7 repelling beads joined by 10 springs

Classical beads a to g move in a plane. Each of the springs ab, ad, bc, bd, be, bf, cd, cg, de, df has the energy r²/2, and each of the 21 pairs of beads adds −ln r, r being their distance. Springs can cross. Enclose the lowest energy E₀.

Bounds are rounded outwards (lower ones down, upper ones up), the best c down, and energies in other dimensions up. Unless stated otherwise, gaps come from the printed bounds, and shares of the gap are rounded so that they add up.

For any w > 0, −ln r ≥ m(w) − wr²/2 with m = (1 + ln w)/2, and equality at w = 1/r². Giving each pair a weight w leaves Σ m(w) plus a quadratic form in the positions, with the matrix Ω = L − L(w), where L is the springs' graph Laplacian and L(w) that of the weights. So Ω ⪰ 0 proves E₀ ≥ Σ m(w).

Equal weights. The degrees are 2, 5, 3, 5, 2, 2, 1, and det(λ − L) = λ(λ − 2)²(λ − 6)(λ³ − 10λ² + 26λ − 14). Its lowest nonzero root, 0.7269, must cover the eigenvalue 7w of L(w), so w = 0.1038 (rounded down) and E₀ ≥ −13.29.

Paths. There are 10, 8, 3 pairs at graph distances D = 1, 2, 3. Try w = c/D². By Cauchy–Schwarz a pair's r² is at most D times the sum of r² along a shortest path, so it loads each spring there by c/D, shared equally among such paths. The loads, divided by c, are
cg: 1 + 2/2 + 3/3 = 3
bc cd: 1 + (5/2)/2 + (3/2)/3 = 2.75
ab ad be bf de df: 1 + (3/2)/2 + (1/2)/3 = 1.9167
bd: 1
Loads up to 1 keep Ω ⪰ 0, so c ≈ 0.3333. The unrounded c gives m ≈ −0.0493, −0.7425, −1.1479 and E₀ ≥ −9.88. Testing Ω directly allows c = 0.4033, for −7.88.

Free weights. E is convex in the Gram matrix of the beads, so its minimum in 6 dimensions is easy to find, and its unrounded distances give the best w, here rounded down.
pairs | D | r | w | m | r in 2D
ab ad be bf de df | 1 | 1.368 | 0.534 | 0.1863 | 1.14–1.64
bc cd | 1 | 1.737 | 0.331 | −0.0528 | 1.48–1.98
bd | 1 | 0.708 | 1.99 | 0.8441 | 0.59
cg | 1 | 1.797 | 0.309 | −0.0872 | 1.80
ac ce cf | 2 | 2.592 | 0.148 | −0.4553 | 2.29–3.11
ae af ef | 2 | 2.030 | 0.242 | −0.2094 | 1.67–2.59
bg dg | 2 | 3.516 | 0.0808 | −0.7579 | 3.28–3.78
ag eg fg | 3 | 4.273 | 0.0547 | −0.9529 | 3.91–4.91
Ω has the diagonal 0.245, 0.996, 1.585, 0.996, 0.245, 0.245, 0.365, and exact elimination finds only the positive pivots 0.245, 0.111, 0.140, 0.009, 0.002, 0.001. So E₀ ≥ −4.60. Weights of 14 digits (<0.01 s) give −4.58, and with the best of 150 descents in 2D,
−4.58 ≤ E₀ ≤ −4.17.

Relative to the spring energy, which the virial theorem fixes at 10.5, the gap is 87% with equal weights, 54% with paths, 35% with the best c and 3.9% with free weights. The relaxed optimum spans 4 dimensions (numerically), with Σx² = 14.6, 2.06, 2.06, 0.251 along its principal axes. The trial has Σx² = 15.9, 3.40. Of the gap, from unrounded values, 0.1% is the quadratic form Ω, and the tangents lose 99.9%, led by the rows of ae (29.3%), ab (27.7%) and ac (14.4%). The best energies found in 1D (−2.01) and in 3D (−4.45) obey the same bound.